Thermal magnetization of the spin-½ transverse-field Ising ferromagnet on the square–octagon lattice at T = 6

The infinite square–octagon lattice has sites A, B, C and D in each cell (x,y). The bonds are A–B, A–C, A–D(0,−1), B–C(−1,0), B–D, C–D and their translates, where a bare letter means cell 0. Each site has Pauli matrices X, Y, Z, and H is the sum of −XᵢXⱼ over bonds and −4 Zᵢ over sites. Bound ⟨Z₁⟩, where spin 1 is on A, in any equilibrium state at temperature T = 6 that has all of H's symmetries.

Bounds are rounded outwards (lower ones down, upper ones up), unless marked "about". Gaps come from the printed numbers.

In equilibrium no local operator a can lower the free energy, which gives the energy–entropy balance ⟨a†[H,a]⟩/T ≥ ⟨a†a⟩ ln(⟨a†a⟩/⟨aa†⟩). The right side is convex, and so at least its tangent (1 + t)⟨a†a⟩ − c⟨aa†⟩ whenever c ≥ eᵗ.

Number the nearby sites 2 = B, 3 = C, 4 = D(0,−1), 5 = C(−1,0), 6 = D. Then [H, X₁] = −8iY₁ and [H, Z₁] = 2iY₁X₂ + 2iY₁X₃ + 2iY₁X₄, and so on. Symmetry, with complex conjugation, reduces the averages needed below to m₁ = ⟨Z₁⟩, m₂ = ⟨X₁X₂⟩ and m₃ = ⟨X₁X₄⟩. Each inequality is scaled to whole numbers.

For a lower bound:
a = X₂ + iY₂ has ⟨a†a⟩ = 2 − 2m₁, ⟨aa†⟩ = 2 + 2m₁ and ⟨a†[H,a]⟩ = −16 + 16m₁ + 4m₂ + 2m₃, and with t = −1/2, c = 5/8 gives −29 + 59m₁ + 8m₂ + 4m₃ ≥ 0.
As no m exceeds 1 in size, m₁ ≥ 17/59, about 0.288.

For an upper bound:
a = X₂ − iY₂ has ⟨a†a⟩ = 2 + 2m₁, ⟨aa†⟩ = 2 − 2m₁ and ⟨a†[H,a]⟩ = 16 + 16m₁ + 4m₂ + 2m₃, and with t = 3/2, c = 9/2 gives 20 − 34m₁ + 2m₂ + m₃ ≥ 0.
As no m exceeds 1 in size, m₁ ≤ 23/34, about 0.676.

Imposing this for every a on k connected sites, at 12 equally spaced t up to ±1.375, with stationarity and positive density matrices on k + 1 sites, is a semidefinite program. Gaps are relative to the last interval's midpoint, 0.566.
k | shapes of k sites | unknown averages | m₁ ≥ | m₁ ≤ | gap | time
1 | 1 | 7 | 0.360 | 0.654 | 52% | 0.08 s
2 | 2 | 25 | 0.524 | 0.594 | 12% | 0.2 s
3 | 2 | 167 | 0.543 | 0.589 | 8.1% | 2 s

At k = 3, the range is [−0.979, 0.979] without the balance inequalities, [0.543, 0.979] with only the negative t, [0.372, 0.589] with only the positive t, and [0.540, 0.603] with four t up to ±1.125. Leaving out stationarity gives [0.530, 0.591]. At other temperatures, with the t spaced to suit, it is [0.162, 0.167] at T = 24, [0.312, 0.326] at T = 12, [0.770, 0.866] at T = 3 and [0.885, 0.976] at T = 3/2.